Exactly solvable pieces for the spin-1/2 Heisenberg model on the kagome lattice with bonds across the hexagons, J = (−1/2, 1)

Spins 1/2 sit on the infinite kagome lattice with bonds across the hexagons. Its 2D cell has three sites (A1 to A3), and A2(0,1) is A2 shifted by (0,1) cells. Each cell's nine bonds form two symmetry classes:
class 1, J₁ = −1/2: A1–A2, A1–A2(0,1), A1–A3, A1–A3(−1,1), A2–A3, A2–A3(−1,0) (making a connected net)
class 2, J₂ = 1: A1–A1(1,0), A2–A2(1,−1), A3–A3(0,1) (diameters of the hexagons, making chains)
H = Σ J Sᵢ·Sⱼ counts each bond once, with ħ = 1. Bound the ground-state energy per site, e.

Decimal bounds are rounded outwards (lower ones down, upper ones up). Gaps and percentages come from the printed numbers.

Let cₖ be the mean of ⟨S·S⟩ over class k. The classes have 2 and 1 bonds per site, so e = −c₁ + c₂. An operator inequality on a small piece, averaged over its symmetry copies, constrains c₁ and c₂ in any state. Minimizing e under such constraints gives a lower bound. A piece's sites are numbered as listed, and a sum of spins shares its letter with its quantum number.

Single bonds allow −3/4 ≤ c₁, c₂ ≤ 1/4, so e ≥ −1, with the optimum c = (1/4, −3/4).

Stars.
(a) On the two-arm star {A1, A1(1,0), A1(−1,0)}, K = S₂+S₃ and T = S₁+K give S₁·K = (1/2)T(T+1) − (1/2)K(K+1) − 3/8, with minimum −1 at (K, T) = (1, 1/2) (next 0 at (0, 1/2), then 1/2 at (1, 3/2)). Its two bonds of class 2 give 2c₂ ≥ −1, which the last optimum's −3/2 violates.
By c₁ ≤ 1/4 and (a), e = (−c₁) + (1/2)(2c₂) ≥ −1/4 − 1/2 = −3/4, now at c = (1/4, −1/2).

Simplices gain nothing, as c = (1/4, −1/2) still satisfies the one inequality kept for these pieces: 3c₁ ≥ −3/4, from equal weights on the triangle {A1, A2, A3}.

Complete multipartite pieces gain nothing, as c = (1/4, −1/2) still satisfies all 3 inequalities kept for these pieces, which aren't listed here.

Pieces with weighted inner bonds gain nothing, as c = (1/4, −1/2) still satisfies all 8 inequalities kept for these pieces, which aren't listed here.

Trial states give upper bounds.
Point the spins in a plane, with A1 at 0°, A2 at 45°, A3 at 90°, and turn them by 95° and 265° per cell along the two axes. Then c₁ = (1/12)cos 45° + (1/12)cos 50° + (1/24)cos 90° + (1/24)cos 100° and c₂ = (1/6)cos 95° + (1/12)cos 170°, so e ≤ −0.2018.
Put the whole cell up, reversing with each step along the second axis. Then 2 of 6 and 2 of 3 bonds are antiparallel, so c = (1/12, −1/12) and e ≤ −1/6 < −0.1666.
On each antiparallel bond of class 2, with i up and j down, now apply exp(−2iθ SˣᵢSʸⱼ), and write s = sin θ, u = cos θ. These gates commute, and a partner of spin S shortens a site's mean spin by u^(2S). Summing 2S over a site's partners gives m = 0 (A1) and 2 (A2, A3). With g = uᵐ⁻¹, a gated bond's ⟨S·S⟩ is multiplied by gᵢgⱼ + s(gᵢ + gⱼ), and any other's by u^(2S) for each partner that its ends don't share:
  c₁ = (1/12)u⁴
  c₂ = 1/12 − (1/6)u² − (1/3)su
At s = 0.4, c ≈ (0.05880, −0.17887) and e ≤ −0.2376.
Or isolate the bonds {A2, A2(1,−1)} and {A3, A3(0,1)}, repeated by (1,0) and (1,−2), and leave the other two spins unpolarized. Rotation-averaged ground states make all other bonds vanish. So e ≤ (−2 × 3/4)/6 = −1/4 = −0.25.

Each row keeps the pieces above it, except in the last column. Gaps run from the exact fractions above to the −1/4 of the product of pieces, relative to its magnitude.
pieces added | inequalities kept for these pieces (the strongest for each left side) | e ≥ | gap | e ≥ from these and single bonds
single bonds | 4 | −1.0000 | 300% | −1.0000
stars | 6 | −0.7500 | 200% | −0.7500
simplices | 1 | −0.7500 | 200% | −1.0000
complete multipartite pieces | 3 | −0.7500 | 200% | −1.0000
pieces with weighted inner bonds | 8 | −0.7500 | 200% | −1.0000
Of the inequalities kept in all rows together, 16 aren't printed above, as no bound in the table needs them.

So −0.7500 ≤ e ≤ −0.2500. The product of pieces, with c = (0, −1/4), leaves slack 1/4 in c₁ ≤ 1/4 and 1/2 in (a). Multiplied by 1 and 1/2, that is 50% and 50% of the gap of 1/2. With e ≤ −1/4, single bonds and the lettered inequalities force c₁ ≥ −0.250; −0.500 ≤ c₂ ≤ 0.000.